Temple and Schur bounds for V₄ as a triangle with a dangling site

All 4 sites are V⁴⁺ (s = 1/2). H = Σ J Sᵢ·Sⱼ over 4 bonds (model values, cm⁻¹):
J = 200 on 3–4
J = 120 on 1–2, 2–3
J = 100 on 1–3
Bound E(S), the lowest energy of total spin S, and find the ground state's spin.

Bounds are rounded outwards (lower ones down, upper ones up), and the squared elements w and the terms of Schur's sum are rounded up. Errors and differences come from the printed numbers.

With S(…) summing spins, H is H₀ = 120 S₁·S₂ + 120 S(1,2,4)·S₃ plus V = −20 S₁·S₃ + 80 S₃·S₄. If S(1,2) and S(1,2,4) have spins a and b, H₀ has Kambe's levels ε = 60 a(a+1) − 60 b(b+1) + 60 S(S+1) − 135. Piece by piece,
  −20 S₁·S₃ ≥ −20×(1/2)×(1/2) = −5
  80 S₃·S₄ ≥ −80×(1/2)×(1/2 + 1) = −60
So V ≥ −5 − 60 = −65.

By Weyl, a sector's nth level is at least its nth ε − 65; ρ is this bound for n = 2. Its first Kambe state has ⟨H⟩ = η ≥ E, where each bond of V adds J × projection factors × the dot product of the groups it joins. V's squared elements w to other states follow from 6j symbols, and only nonzero ones are listed. Temple gives E ≥ η − Σw/(ρ − η) if η < ρ. The Schur complement gives E ≥ L if L < ρ and Σ w/(ε − 65 − L) ≤ η − L.

S = 1, 3 multiplets: (a, b) = (1, 3/2) at ε = −120, (0, 1/2) at −60, (1, 1/2) at 60.
  η = −120 − 20×(1/3)×(−5/4) + 80×(1/3)×(−5/4) = −145, and ρ = −125.
  To (0, 1/2) at −60: w = 20²×1/6 < 66.67
  To (1, 1/2) at 60: w = (−20 − 2×80)²×1/18 = 1800
  Temple: E ≥ −145 − 1866.67/20 ≥ −238.34, worse than Weyl's −185.
  Schur: L = −158.7 works, as 66.67/33.7 + 1800/153.7 ≤ 1.979 + 11.712 = 13.691 ≤ 13.7.

S = 0, 2 multiplets: (a, b) = (0, 1/2) at ε = −180, (1, 1/2) at −60.
  η = −180 + 0 + 80×(−3/4) = −240, and ρ = −125.
  To (1, 1/2) at −60: w = 20²×3/16 = 75
  Temple: E ≥ −240 − 75/115 ≥ −240.66.
  Schur: L = −240.65 works, as 75/115.65 ≤ 0.649 ≤ 0.65.

Diagonalization certifies −154.311 ≤ E(1) ≤ −154.310. Errors from that upper end, relative to η − E ≈ −145 + 154.31 = 9.31, with Schur and Ritz keeping the lowest Kambe states exactly:
  Weyl: ≥ −185 (330%)
  Temple: ≥ −238.34 (903%)
  1 state: ≥ −158.7 (47%), ≤ −145 (100%)
  2 states: ≥ −157.29 (32%), ≤ −145.63 (93%)
Second-order perturbation theory, −145 − 66.67/60 − 1800/180 ≈ −156.11, is too low by 19% of η − E.

For other spins Weyl gives E(2) ≥ 55 from (1, 3/2). So S = 0 is lowest, by between −154.311 + 240 = 85.689 and −154.31 + 240.65 = 86.34 cm⁻¹.